Zero-point energy of FCuCl⁻ with the exact kinetic energy

In FCuCl⁻, let ρ₁ and ρ₂ be the vectors from the central Cu to F and Cl, in units of 1.824 and 2.146 Å, and θ the angle between them. Put uᵢ = 1/|ρᵢ|, zᵢ = 1 − uᵢ and d = cos θ + 1. With the commonest isotopes and the centre of mass removed, in cm⁻¹,

H = −0.2667∇₁² − 0.1047∇₂² − (0.2838∇₁ + 0.2412∇₂)² + V₁ + V₂ + (0.2667u₁² + 0.1047u₂²)(39400d − 1400d²) + W,
V₁ = 198000z₁² − 292000z₁³ + 20000000z₁⁶,
V₂ = 179000z₂² − 296000z₂³ + 20000000z₂⁶,
W = 13000z₁z₂.

The potential was fitted to B3LYP/def2-TZVPPD gradients near equilibrium, except for the sixth powers, which were added to keep each Vᵢ above most of its quadratic term. The rounded numbers define H. Bound the lowest of its levels E₀ ≤ E₁ ≤ … with zero angular momentum. All claims are about this model, not about experiment.

Bounds, including any figure marked "at least", are rounded outwards (lower ones down, upper ones up), and the coefficients of inequalities in the safe direction. Gaps and percentages come from the printed bounds.

Three steps lead to a solvable operator below H. The term with the sum of gradients is the central Cu atom's kinetic energy, which is nonnegative and is dropped. By Sturm's theorem V₁ ≥ 164000z₁² and V₂ ≥ 144000z₂². And completing squares, 13000z₁z₂ ≥ −5320z₁² − 7950z₂².

At zero angular momentum ψ depends only on the lengths ρᵢ and on c = cos θ, and on ρ₁ρ₂ψ each −∇ᵢ² acts as −∂²/∂ρᵢ² + uᵢ²L², with L² = −∂_c(1 − c²)∂_c. What is left therefore separates, since both bonds see the same angular operator L² + 39400d − 1400d². Its lowest levels λ are at least 280.17 and 840.38, as found in Legendre polynomials with the potential among high degrees replaced by its minimum.

Each bond is then a Kratzer problem k(−∂²/∂ρ² + λu²) + Dz², with levels D(1 − g/n²) for g = D/k and n = v + ½ + √(g + λ + ¼), v = 0, 1, …. For Cu–F, k = 0.2667 and D = 164000 − 5320 = 158680, so g ≈ 594976 and the lowest has n − √g ≈ 0.681752 and an energy of at least 280.12. For Cu–Cl, k = 0.1047 and D = 144000 − 7950 = 136050, so g ≈ 1299430 and the lowest has n − √g ≈ 0.622993 and an energy of at least 148.58. Adding the two bonds' energies at the same λ, for quanta (v₁, v₂, angular), gives E₀ ≥ 428.7 from (0, 0, 0), E₁ ≥ 636.07 from (0, 0, 1), E₂ ≥ 666.7 from (0, 1, 0) and E₃ ≥ 838.25 from (1, 0, 0) (200 ms).

That bound on E₀ is 134.1 under the best upper bound below, or 24% of E₀. In the best trial state below (uncertified), the central atom's kinetic energy accounts for 81.6 of it, the lowered stretching curves for 37.2 and the cross terms for 6.3; the other 9 is gained by relaxing the state.

Now take ρ₁^756.5 exp(−755ρ₁) ρ₂^1049.5 exp(−1048ρ₂) (1 − cos θ)^212 times a polynomial in ρ₁, ρ₂ and cos θ. All integrals are rational multiples of its norm (3.1 s). The Ritz energy ε is an upper bound, and with E₁ ≥ 636.07 and the variance σ², Temple's lower bound is ε − σ²/(636.07 − ε), provided that the denominator is positive.

degree | functions | ε | σ² | Temple's bound | gap/E₀
0 | 1 | 568.5 | 4812 | 497.2 | 13%
2 | 10 | 563.1 | 314.8 | 558.7 | 0.78%
4 | 35 | 562.85 | 14.86 | 562.63 | 0.039%
6 | 84 | 562.8362 | 0.4399 | 562.8301 | 0.0011%
8 | 165 | 562.83606 | 0.009062 | 562.83592 | 2.5×10⁻⁵%
10 | 286 | 562.836050 | 0.0001420 | 562.836047 | 5.3×10⁻⁷%

So 562.836047 ≤ E₀ ≤ 562.836050 for FCuCl⁻. The harmonic frequencies of this H are 533.84, 321.08, 137.61 and 137.61, and half their sum, 565.07, is too high by at least 2.2. The best state has ⟨z₁⟩ = 0.00318, ⟨z₂⟩ = 0.00224 and ⟨d⟩ = 0.0047, uncertified.

Gaps and ratios use the printed bounds unless stated. Intermediate decimals and uncertified values are each rounded from full precision. The final lower bound is the row of degree 10.